A Delsarte–Yudin test of 5 mutually unbiased bases in dimension 4 as a ground state of −ln r on ℂP³

N = 20 pure states of a system with 4 levels act as classical particles. Unit vectors x and y have the distance r = √(1 − |⟨x,y⟩|²). The energy E sums −ln r over all 190 pairs, and E₀ is its minimum. The candidate is all 5 mutually unbiased bases that are known to exist here.

Bounds are rounded outwards (lower ones down, upper ones up).

A vector is orthogonal to the 3 others of its basis, and has squared overlap 1/4 with the 16 in other bases.

With t = |⟨x,y⟩|², a pair has f(t) = −½ ln(1 − t). The zonal polynomials of ℂP³ are P₁ = (4t − 1)/3, P₂ = (15t² − 10t + 1)/6, P₃ = (56t³ − 63t² + 18t − 1)/10, … Decimals are calculated from unrounded values, and then rounded.
t | partners n | f | P₁ | P₂ | P₃
0 | 3 | 0 | −1/3 | 1/6 | −1/10
1/4 | 16 | 0.14384104 | 0 | −3/32 | 7/160
So E/N = ½ Σ n f = 1.1507283. The candidate's structure factors S_k = 1 + Σ n P_k are S₁ = 0, S₂ = 0, S₃ = 7/5, so it's a 2-design. Any configuration's S_k are sums of squares, and for h = Σ c_k P_k,
2E/N = 20c₀ − h(1) + Σ n (f − h) + Σ_(k≥1) c_k S_k.
A bound needs h ≤ f and c₁, c₂, … ≥ 0.

Equality needs h to touch f at each of the candidate's values of t, tangentially except at 0. That takes degree 2, which the design's strength covers. The divided differences of f at 0, 1/4, 1/4 are
order 0: 0, 0.14384104, 0.14384104
order 1: 0.57536414, 0.66666667
order 2: 0.36521009
Newton's products expand as
t = 1/4 + (3/4) P₁
t(t − 1/4) = 3/80 + (5/16) P₁ + (2/5) P₂
So h = 0.15753641 + 0.54565126 P₁ + 0.14608403 P₂. The slack f − h = t(t − 1/4)² f⁽³⁾(ξ)/6 is nonnegative, like every derivative of f.

Hence E₀/N ≥ (20c₀ − h(1))/2 ≈ (20 × 0.15753641 − 0.8492717)/2. Both slack sums vanish exactly on the candidate, so it is a ground state, and 1.150728 ≤ E₀/N ≤ 1.150729. Newton's products have no negative coefficient on P₁, P₂, …, so the proof works for every f with nonnegative derivatives: the candidate is universally optimal in Cohn and Kumar's sense.

Lower degrees give 1.122 (degree 1, contacts at 0.211).